The best order of 7 unequal ions in a linear harmonic trap

7 classical particles move on the x axis: 2 of kind A (charge q = 1, trap energy 0.5x² − 0.1x), 1 of kind B (charge q = 2, trap energy x² + 0.2x), 1 of kind C (charge q = 3, trap energy 1.5x²) and 3 of kind D (charge q = 4, trap energy 2x² − 2x). A pair at distance r adds qq′/r. Find the order in the ground state, and enclose its energy E₀.

Bounds, including the cost of other orders, are rounded outwards (lower ones down, upper ones up), and the closest rival's energy down and its slack up. Percentages come from the printed bounds.

In a fixed order each pair energy is convex in x′ − x, so it lies above its tangent at trial positions, a constant force qq′/r². The particles then decouple. With G the net force on one from the others and the linear term, minimizing kx²/2 − Gx, where k = q, gives E ≥ E_trial − Σ (kx − G)²/(2k) for that whole order. Take ABCADDD at −3.52, −2.58, −1.49, −0.66, 0.26, 1.6, 3.09. For each later particle, a row gives the distance, the pair energy and the force on that particle.
A₁ | 0.94, 2.12766, 2.263 | 2.03, 1.47783, 0.728 | 2.86, 0.34965, 0.122 | 3.78, 1.0582, 0.28 | 5.12, 0.78125, 0.153 | 6.61, 0.60514, 0.092
B₂ | 1.09, 5.50459, 5.05 | 1.92, 1.04167, 0.543 | 2.84, 2.8169, 0.992 | 4.18, 1.91388, 0.458 | 5.67, 1.41093, 0.249
C₃ | 0.83, 3.61446, 4.355 | 1.75, 6.85714, 3.918 | 3.09, 3.8835, 1.257 | 4.58, 2.62009, 0.572
A₄ | 0.92, 4.34783, 4.726 | 2.26, 1.76991, 0.783 | 3.75, 1.06667, 0.284
D₅ | 1.34, 11.9403, 8.911 | 2.83, 5.65371, 1.998
D₆ | 1.49, 10.73826, 7.207
particle | G | kx | slack
A₁ | −3.538 | −3.52 | 0.000162
B₂ | −5.229 | −5.16 | 0.00119
C₃ | −4.324 | −4.47 | 0.00355
A₄ | −0.673 | −0.66 | 8.45×10⁻⁵
D₅ | 1.007 | 1.04 | 0.000136
D₆ | 6.355 | 6.4 | 0.000253
D₇ | 12.402 | 12.36 | 0.000221
The rows' pair energies sum to 6.39973 + 12.68797 + 16.97519 + 7.18441 + 17.59401 + 10.73826, and the trap adds 30.75295. The minimum for ABCADDD is therefore in [102.3269, 102.3326].

trial for ABCADDD | lower | upper | gap/E₀
equal spacing 1.1 from −3.8, matched to the equilibrium | 79 | 106 | 26%
equilibrium rounded to 0.1 | 101.2 | 102.4 | 1.2%
equilibrium rounded to 0.01 | 102.3269 | 102.3326 | 0.0056%
equilibrium rounded to 0.001 | 102.33179 | 102.33201 | 0.00021%

The closest rival, ABACDDD, taken at −3.55, −2.62, −1.85, −1.01, 0.24, 1.59, 3.09, has the unbalanced forces 0.006, −0.01, −9×10⁻⁵, −0.108, 0.143, 0.024, −0.065, so it can't go below its energy less its slack, 102.3617 − 0.0052 = 102.3565. Certifying all 420 orders at their equilibria, in interval arithmetic, took 0.8 s. The table has the lowest 14 and the highest two.
rank | order | spacings | E, at least
1 | ABCADDD | 0.94, 1.10, 0.83, 0.92, 1.34, 1.49 | 102.33199
2 | ABACDDD | 0.93, 0.77, 0.84, 1.26, 1.35, 1.50 | 102.3611
3 | BACADDD | 0.86, 0.88, 0.82, 0.92, 1.34, 1.49 | 102.4087
4 | AABCDDD | 0.73, 0.79, 1.04, 1.26, 1.35, 1.50 | 102.4161
5 | BAACDDD | 0.83, 0.58, 0.82, 1.25, 1.35, 1.49 | 102.498
6 | BCAADDD | 1.21, 0.81, 0.53, 0.89, 1.33, 1.49 | 102.651
7 | AACBDDD | 0.75, 0.94, 1.01, 1.11, 1.34, 1.49 | 102.767
8 | ACBADDD | 1.10, 1.03, 0.70, 0.90, 1.34, 1.49 | 102.892
9 | ABCDADD | 0.95, 1.11, 1.28, 0.87, 0.91, 1.48 | 102.952
10 | BACDADD | 0.86, 0.89, 1.27, 0.87, 0.91, 1.48 | 103.019
11 | ACABDDD | 1.10, 0.85, 0.69, 1.10, 1.34, 1.49 | 103.051
12 | ABCDDDA | 0.95, 1.12, 1.30, 1.34, 1.41, 1.21 | 103.065
13 | BCADADD | 1.22, 0.85, 0.92, 0.87, 0.91, 1.48 | 103.115
14 | BACDDDA | 0.87, 0.90, 1.29, 1.33, 1.41, 1.21 | 103.128
419 | DDDAACB | 1.44, 1.26, 0.79, 0.48, 0.74, 1.11 | 119.04
420 | DDDAABC | 1.44, 1.26, 0.78, 0.47, 0.62, 1.03 | 119.39
The first equilibrium's energy is at most 102.33200. So 102.33199 ≤ E₀ ≤ 102.33200, and the ground state is ABCADDD. Any other order costs at least 0.029 more, about 0.028% of E₀.